A particle in a wavy disc with the harmonics 3 and 5

A hard wall follows (1.5ρ cos t, ρ sin t), with ρ = 1 + 0.1 cos 3t − 0.05 cos 5t. Bound the lowest eigenvalue λ of the continuum −∇² inside.

Bounds, including those on the sums u and v, are rounded outwards (lower ones down, upper ones up). Percentages come from the printed bounds.

The area is 1.509375π, so Faber–Krahn gives λ ≥ 3.831. In polar coordinates, these two sums solve −∇²ψ = k²ψ exactly, for k = 2.02 and 2.12:

u = J₀(2.02r) − 0.17 J₁(2.02r) cos θ + 0.57 J₂(2.02r) cos 2θ + 0.72 J₃(2.02r) cos 3θ − 0.04 J₄(2.02r) cos 4θ − 2.7 J₅(2.02r) cos 5θ
v = J₀(2.12r) − 0.21 J₁(2.12r) cos θ + 0.58 J₂(2.12r) cos 2θ + 0.64 J₃(2.12r) cos 3θ + 0.02 J₄(2.12r) cos 4θ − 2.1 J₅(2.12r) cos 5θ

Along the part of the wall that symmetry doesn't repeat, with each term rounded to three decimals and left out if that gives zero:

t | r, θ | u on the wall | v on the wall
0° | 1.575, 0.0° | −0.315 − 0.046 + 0.276 + 0.245 − 0.006 − 0.148 = 0.006 | −0.353 − 0.043 + 0.276 + 0.233 + 0.004 − 0.140 = −0.023
15° | 1.557, 10.1° | −0.305 − 0.047 + 0.260 + 0.207 − 0.005 − 0.090 = 0.020 | −0.344 − 0.046 + 0.260 + 0.198 + 0.003 − 0.085 = −0.014
30° | 1.452, 21.1° | −0.237 − 0.058 + 0.205 + 0.097 + 0.028 = 0.035 | −0.286 − 0.061 + 0.209 + 0.093 + 0.027 = −0.018
45° | 1.230, 33.7° | −0.040 − 0.071 + 0.097 − 0.030 + 0.002 + 0.050 = 0.008 | −0.100 − 0.082 + 0.103 − 0.029 − 0.001 + 0.048 = −0.061
60° | 1.002, 49.1° | 0.210 − 0.064 − 0.029 − 0.081 + 0.001 + 0.008 = 0.045 | 0.152 − 0.078 − 0.031 − 0.081 − 0.001 + 0.008 = −0.031
75° | 0.917, 68.1° | 0.309 − 0.037 − 0.131 − 0.070 − 0.013 = 0.058 | 0.256 − 0.045 − 0.142 − 0.070 − 0.012 = −0.013
90° | 1.000, 90.0° | 0.212 − 0.204 − 0.001 = 0.007 | 0.155 − 0.220 + 0.001 = −0.064
105° | 1.165, 111.9° | 0.027 + 0.034 − 0.174 + 0.124 + 0.038 = 0.049 | −0.033 + 0.040 − 0.185 + 0.123 + 0.037 = −0.018
120° | 1.289, 130.9° | −0.098 + 0.052 − 0.037 + 0.143 + 0.003 − 0.026 = 0.037 | −0.157 + 0.059 − 0.039 + 0.140 − 0.002 − 0.025 = −0.024
135° | 1.320, 146.3° | −0.127 + 0.064 + 0.102 + 0.034 + 0.003 − 0.069 = 0.007 | −0.184 + 0.072 + 0.107 + 0.033 − 0.001 − 0.066 = −0.039
150° | 1.332, 158.9° | −0.138 + 0.071 + 0.198 − 0.082 − 0.019 = 0.030 | −0.194 + 0.079 + 0.206 − 0.080 − 0.018 = −0.007
165° | 1.387, 169.9° | −0.186 + 0.068 + 0.255 − 0.170 − 0.003 + 0.055 = 0.019 | −0.239 + 0.075 + 0.264 − 0.165 + 0.002 + 0.053 = −0.010
180° | 1.425, 180.0° | −0.216 + 0.065 + 0.275 − 0.207 − 0.005 + 0.097 = 0.009 | −0.267 + 0.070 + 0.282 − 0.200 + 0.003 + 0.093 = −0.019

A fine grid with a bound on the second derivative proves u ≥ 0.0052 and v ≤ −0.0043 on the whole wall. As v(0) = 1, a nodal domain of v lies inside, so λ ≤ 2.12² = 4.4944. If u were negative somewhere inside, that nodal domain would have the level 2.02², and so by Faber–Krahn an area of at least 1.417π. For r ≤ 0.35, |Jₘ(x)| ≤ (x/2)ᵐ/m! gives u ≥ J₀(0.707) − 0.102 > 0. The remaining area 1.386875π is too small. So u is positive, and by Barta λ ≥ 2.02² = 4.0804. Linear programs for the coefficients, which must leave a margin for the gaps in the grid, give:

highest order | lower | upper | gap/upper | time
0 | 2.33 | 6.88 | 66% | 0.2 s
1 | 2.56 | 5.79 | 56% | 0.4 s
2 | 3.39 | 5.10 | 34% | 0.5 s
4 | 3.94 | 4.66 | 15% | 0.6 s
7 | 4.13 | 4.45 | 7.2% | 0.9 s
11 | 4.246 | 4.326 | 1.8% | 1.2 s
17 | 4.271 | 4.300 | 0.67% | 1.6 s

The best lower bound, 4.271, beats Faber–Krahn by 11%.